A pseudospin-7/2 Bose gas with collision energies 0, 7, 5, 4: bounds for all particle numbers

N bosons share the 8 states of a pseudospin f = 7/2, such as the lowest Landau level of a sphere with 7 vortices. With n_F the number of pairs of total spin F = 1, 3, 5, 7,
H = 7 n₃ + 5 n₅ + 4 n₇.
Bound the ground-state energy E_N for every N, and the energy per pair e = lim 2E_N/N².

Bounds are rounded outwards (lower ones down, upper ones up). Gaps and percentages come from the printed numbers, and pair fractions are rounded to sum to 1.

The energy per pair is linear in the fractions x_F of pairs with each F, and any condensate bounds it from above. In one Zeeman state the x_F are squared Clebsch–Gordan coefficients, and the energies are about 4 for |7/2⟩, 4.462 for |5/2⟩, 5.166 for |3/2⟩ and 4.003 for |1/2⟩. The lowest has x = (0, 0, 0, 1). Among all superpositions of two Zeeman states, the following have the two lowest interior minima. The state √p |7/2⟩ + √(1 − p) |−7/2⟩ has 4 p² + 4 (1 − p)² + (808/143) p(1 − p), which is 488/143 ≤ 3.413 at p = 1/2. The state √p |3/2⟩ + √(1 − p) |−1/2⟩ has at most (2216/429) p² + 4.0034 (1 − p)² + 6.0557 p(1 − p), which is at most 3.698 at p = 0.313. A search over all 8 amplitudes finds nothing below the best of these, so e ≤ 3.413, with x ≈ (0.292, 0.186, 0.022, 0.500).

For k = 1, …, 7, the rank-k multipole's square, N + 2 Σ R_k(F) n_F with the 6j symbol R_k(F) = 8{7/2 7/2 F; 7/2 7/2 k}, isn't negative. So G_k = Σ R_k(F) x_F ≥ −1/(N − 1), which tends to 0. Minimizing over the x_F under such conditions bounds e from below. Start from e ≥ 0 at x₁ = 1, and each time impose the violated one that gains most. Bounds come from the unrounded minima.
1. G₃ = (−143 x₁ + 93 x₃ − 3 x₅ + 49 x₇)/231 is −13/21 there. Imposing G₃ ≥ 0 gives e ≥ 2.979, at x₁ = 49/192 and x₇ = 143/192. In its place, G₆ (which was −0.33) would give 2.750, G₁ (which was −0.94) would give 2.185 and G₅ (which was −0.048) would give 0.580.
2. G₆ = (−143 x₁ + 221 x₃ + 53 x₅ + x₇)/429 is −1/12 there. Imposing G₆ ≥ 0 gives e ≥ 3.377, at x₁ = 61/204, x₃ = 13/68 and x₇ = 26/51.
3. G₅ = (−143 x₁ − 39 x₃ + 1089 x₅ + 49 x₇)/3003 is −1/119 there. Imposing G₅ ≥ 0 gives e ≥ 3.400, at x₁ ≈ 0.291, x₃ ≈ 0.180, x₅ ≈ 0.022 and x₇ ≈ 0.507. In its place, G₁ (which was −0.0019) would give 3.378.
All 7 now hold. As Σ x_F = 1,
7 x₃ + 5 x₅ + 4 x₇ = 857/252 + (23/9) G₃ + (425/84) G₆ + (25/9) G₅,
so for every N, (857/252) N(N − 1) − (291/28) N ≤ 2E_N ≤ (488/143) N(N − 1).

Unrounded, the best condensate has G₁ = 0, G₂ ≈ 0.47, G₃ = 0, G₄ ≈ 0.071, G₅ = 0, G₆ ≈ 0.0023, G₇ ≈ 0.27. With its energy rounded up to 3.413, the excess of 0.013 over 3.4 comes from the certificate's terms (multiplier times value in the unrounded state), led by (425/84)·0.00233 for G₆ (91%). The other 9% is rounding.

Any q of the bosons have at least the q-particle ground energy, so that energy per pair also bounds e. It can be taken for the plain H, or after subtracting the best multiples of the G_k.
q | levels | e ≥, plain | e ≥, with G_k | gap | time
2 | 4 | 0.000 | 3.400 | 1.1% | <1 ms
3 | 10 | 2.026 | 3.400 | 1.1% | 30 ms
4 | 24 | 2.026 | 3.400 | 1.1% | 50 ms
6 | 94 | 2.659 | 3.400 | 1.1% | 0.1 s
8 | 289 | 2.837 | 3.400 | 1.1% | 0.2 s
Gaps are shares of 41/9 − 3.413, the gain over the mean pair energy. So 3.400 ≤ e ≤ 3.413. With the energy capped at that upper bound, the linear program proves that the optimal condensate has 0.284 ≤ x₁ and a spin per boson, √(15.75 G₁), of at most 0.65.

At finite N, the bounds on E_N are:
N | ≥ (same certificate) | ≥ (linear program at this N) | ≤ (diagonalization) | ≤ (condensate)
6 | 19.8 | 30.2 | 39.9 | 51.2
8 | 53.6 | 64.1 | 79.5 | 95.6
9 | 75.6 | 87.1 | 106.7 | 122.9
12 | 162.0 | 176.9 | 201.4 | 225.3
16 | 324.9 | 344.0 | 378.0 | 409.6